How strongly is ¹³³Cs⁺–²⁰Ne bound?

Let ρ = r/(3.4 Å) > 0 be the scaled separation in ¹³³Cs⁺–²⁰Ne, and u = 1/ρ. At rotational quantum number J, in cm⁻¹,

H = −B d²/dρ² + BJ(J + 1)u² + V, B = 0.08391, V = −316u⁴ + 939u⁶ − 2577u⁸ + 2450u¹⁰ − 802u¹² + 102u¹⁴.

B belongs to the reduced mass 17.38 daltons. V was fitted to counterpoise-corrected CCSD(T) energies in a diffuse triple-zeta basis from 2.9 to 6.4 Å (rms error 0.2% of the depth), so its coefficients are not the true long-range constants. The rounded numbers define H, whose continuum starts at 0.

Bound the lowest energy E at J = 0, and find the highest J at which H has a negative eigenvalue. All claims are about this model, not about experiment.

Bounds, including the tabulated min U and any figure marked "at least" or "at most", are rounded outwards (lower ones down, upper ones up). The percentages below come from the printed numbers.

V is lowest at u = 0.9955 (r = 3.415 Å), so E ≥ −204.13. The harmonic quantum there is 45.44. For any W(u), H = B(−d/dρ + W)(d/dρ + W) + U at J = 0, with U = V − 0.08391(W² + u² dW/du), so E ≥ min U. The wall 102u¹⁴ keeps U bounded below only if W has degree at most 7, with a top coefficient of at most 34.9 in size. With a constant and one power, the bounds and their slack (the distance to the best upper bound below, −182.16237) are:

W | min U | slack/zero-point energy (22.0)
48 − 50u | −201 | 86%
48 − 50u² | −197 | 67%
47.8 − 50u³ | −192.0 | 45%
47.3 − 50u⁴ | −188.1 | 27%
46.6 − 50.6u⁵ | −184.2 | 9.3%
27 − 28.4u⁶ | −190.8 | 39%
14 − 14.7u⁷ | −196 | 63%

The best of these has U ≈ −182.216 − 316.000u⁴ + 395.713u⁵ + 960.229u⁶ − 2577.000u⁸ + 2235.160u¹⁰ − 802.000u¹² + 102.000u¹⁴, with minima −183.79 at u = 0.4 and −184.16 at u = 0.99. Each row below adds the power for which the search found the highest bound (the time is for its last solution alone):

added | W | min U | slack | time
u | 45.59 + 2.3u − 51.7u⁵ | −183.9 | 7.9% | 200 ms
u⁷ | 16.6346 + 47.9486u − 77.73769u⁵ + 8.7896u⁷ | −182.174 | 0.053% | 300 ms
u⁴ | 46.57866 − 8.3232u + 100.09465u⁴ − 163.82666u⁵ + 21.1108u⁷ | −182.16316 | 0.0036% | 200 ms

From above, ρ^268 exp(−262.6ρ) has ⟨uⁿ⟩ = 525.2ⁿ(536 − n)!/536!. Its kinetic energy is 10.816 and ⟨V⟩ = −294.577 + 854.714 − 2307.743 + 2174.924 − 711.143 + 91.033, so E ≤ −181.97. With the same exponential, Ritz's method gives −182.1594 with ρ^267 to ρ^270 and −182.16237 with ρ^265 to ρ^274. The dissociation energy of ¹³³Cs⁺–²⁰Ne thus lies in [182.16237, 182.16316] cm⁻¹, at least 89.2% of the well's depth. The harmonic level, min V plus half the quantum or −181.41, is too high by at least 0.75.

Rotation unbinds the pair once 0.08391J(J + 1) + U/u² ≥ 0 everywhere. With W = 0, V/u² ≥ −214.406, which rules out J ≥ 51. With W = 42.1u − 53.5u⁵,

U/u² ≈ −152.2555 − 316.0000u² + 1339.4353u⁴ − 2577.0000u⁶ + 2209.8286u⁸ − 802.0000u¹⁰ + 102.0000u¹² ≥ −199.8902,

and 0.08391·49·50 = 205.5795 rules out J ≥ 49. At J = 48, 60 powers of ρ give an energy of at most −0.241. So the last bound rotational level of ¹³³Cs⁺–²⁰Ne has J = 48.

Gaps and ratios use the printed bounds unless stated. Intermediate decimals and uncertified values are each rounded from full precision. The final lower bound is that of the W with 5 adjustable terms.